Sturmian bounds for Li₂He₄H₂¹⁵⁺ as a piece of the diamond lattice

Nuclei 1–8, of charges 1, 2, 2, 3, 3, 2, 2, 1, are fixed at (0,4,1), (1,3,0), (1,5,2), (2,2,1), (3,3,2), (4,0,1), (4,2,3) and (5,1,2), in units of 0.6/√3. An electron in ℝ³, at distances r₁, …, r₈ from them, has H = −½Δ − 1/r₁ − 2/r₂ − 2/r₃ − 3/r₄ − 3/r₅ − 2/r₆ − 2/r₇ − 1/r₈ in atomic units. We enclose its ground energy E.

Bounds are rounded outwards (lower ones down, upper ones up), and the ratios Mv/v up for E's lower bound and down for its upper one. Gaps and percentages of −E come from the printed bounds.

The point group Ci makes the sites within {1,8}, {2,7}, {3,6} and {4,5} equivalent. The table gives the distances Rᵢⱼ, the potential of the other charges Zⱼ, and ⟨H⟩ (rounded up) in each nucleus's own 1s orbital. Distances, overlaps and matrices are shown rounded, but used unrounded.
site | to 1 | to 2 | to 3 | to 4 | to 5 | to 6 | to 7 | to 8 | Σ Zⱼ/Rᵢⱼ | 1s energy
1 | 0 | 0.6 | 0.6 | 0.980 | 1.15 | 1.96 | 1.70 | 2.05 | 15.0 | −10.7
2 | 0.6 | 0 | 0.980 | 0.6 | 0.980 | 1.51 | 1.51 | 1.70 | 15.0 | −15.3
3 | 0.6 | 0.980 | 0 | 1.15 | 0.980 | 2.05 | 1.51 | 1.96 | 12.2 | −13.4
4 | 0.980 | 0.6 | 1.15 | 0 | 0.6 | 0.980 | 0.980 | 1.15 | 16.0 | −19.8
Site 4 gives E ≤ −19.8, and merging all 16 units of charge gives E ≥ −128.

In the inner product of −½Δ + k²/2, k/rᵢ = Σₙ Pᵢₙ/n, where Pᵢₙ projects on the n² Sturmians of shell n about site i (hydrogen orbitals, all with exponent k). So H ≥ −k²/2 exactly when K = Σ ZᵢPᵢₙ/n is at most k (Birman–Schwinger). Past shell N, replacing 1/n by 1/(N+1) raises K and gives a lower bound on E, while replacing it by 0 gives an upper bound. As Σₙ Pᵢₙ = 1, either leaves a finite matrix.

For N = 1, K ≤ 8 + ½Σ ZᵢPᵢ₁, and that sum's nonzero eigenvalues are those of Mᵢⱼ = S(Rᵢⱼ)Zⱼ, with the overlap S(R) = (1+kR)e^(−kR). For a positive v, the top one lies between the least and greatest (Mv)ᵢ/vᵢ (Collatz–Wielandt). At k = 9.7, S(0.6) = 0.020, S(0.980) = 0.00078 and the rest are under 0.0005. Here are M, with its columns summed over equivalent sites, and a v:
M | 1,8 | 2,7 | 3,6 | 4,5 | v | Mv/v
1 | 1.000 | 0.040 | 0.040 | 0.003 | 1 | 1.084
2 | 0.020 | 2.000 | 0.002 | 0.063 | 1 | 2.085
3 | 0.020 | 0.002 | 2.000 | 0.003 | 1 | 2.025
4 | 0.001 | 0.042 | 0.002 | 3.061 | 1 | 3.106
So K ≤ 8 + 3.106/2 ≤ 9.7, and E ≥ −47.045.
For the upper bound, K ≥ Σ ZᵢPᵢ₁. At k = 4.2, S(0.6) = 0.283, S(0.980) = 0.083, S(1.15) = 0.047, S(1.51) = 0.013, S(1.70) = 0.0065, S(1.96) = 0.0025 and S(2.05) = 0.0018. Here are M, with its columns summed over equivalent sites, and a v:
M | 1,8 | 2,7 | 3,6 | 4,5 | v | Mv/v
1 | 1.002 | 0.579 | 0.571 | 0.391 | 0 | –
2 | 0.290 | 2.026 | 0.193 | 1.100 | 1 | 4.226
3 | 0.286 | 0.193 | 2.004 | 0.391 | 0 | –
4 | 0.130 | 0.733 | 0.260 | 3.850 | 2 | 4.216
So K reaches 4.216 ≥ 4.2, and E ≤ −8.82.

More shells, with k tuned, give these bounds in interval arithmetic. Only functions invariant under Ci are needed, as the ground state is positive.
N | functions | tail 16/(N+1) | lower | upper | gap/(−E) | time
1 | 4 | 8 | −45.5 | −9.1 | 169% | 40 ms
2 | 20 | 16/3 | −28.5 | −13.3 | 71% | 40 ms
3 | 56 | 4 | −23.6 | −16.8 | 32% | 30 ms
4 | 120 | 16/5 | −22.3 | −19.2 | 14% | 60 ms
6 | 364 | 16/7 | −21.76 | −21.29 | 2.2% | 0.2 s
8 | 816 | 16/9 | −21.67 | −21.49 | 0.84% | 0.8 s
10 | 1540 | 16/11 | −21.638 | −21.542 | 0.45% | 4.0 s
From N = 6 to 10 the gap falls like N^−3.1. The upper bound passes site 4's −19.8 by N = 6. An uncertified Ritz calculation in 434 Gaussians gives −21.602.

A cut only misprices the weight beyond it. Here, uncertified, are the N = 10 trial state's weights ⟨Pᵢₙ⟩ in percent, the Gaussians' ⟨1/rᵢ⟩ = −∂E/∂Zᵢ, and the same derivative of the N = 2 lower bound.
site | n=1 | 2 | 3 | 4 | 5 | 6 | 7 | n>7 | ⟨1/rᵢ⟩ | at N=2
1 | 0.5 | 3.8 | 14.8 | 29.4 | 29.1 | 13.2 | 3.9 | 5.3 | 0.986 | 2.24
2 | 4.3 | 16.0 | 31.4 | 28.5 | 12.1 | 3.5 | 1.4 | 2.8 | 1.39 | 2.36
3 | 0.4 | 2.9 | 13.3 | 30.6 | 31.7 | 12.7 | 3.4 | 5.0 | 0.970 | 2.23
4 | 38.5 | 34.4 | 19.3 | 5.5 | 0.9 | 0.5 | 0.2 | 0.7 | 2.68 | 4.60
So ⟨−½Δ⟩ ≈ −21.60 + 2×0.986 + 4×1.39 + 4×0.970 + 6×2.68 ≈ 5.9. Cutting only some sites from 8 shells to 2 drops the lower bound from −21.67 to −23.79 for {3,6} (9.8% of −E), −22.77 for {2,7} (5.1%), −22.64 for {1,8} (4.5%) and −21.99 for {4,5} (1.5%).

Taking one nucleus away, with the others fixed, releases its repulsion less the rise in E:
removed | N | new E | repulsion lost | net energy released
1 | 7 | [−20.73, −20.48] | [15.026, 15.027] | [13.86, 14.22]
2 | 7 | [−19.17, −18.93] | [30.016, 30.017] | [27.30, 27.65]
3 | 7 | [−19.79, −19.57] | [24.383, 24.384] | [22.31, 22.64]
4 | 7 | [−15.76, −15.52] | [48.142, 48.143] | [42.02, 42.37]
Losing nucleus 4 provably releases most among these.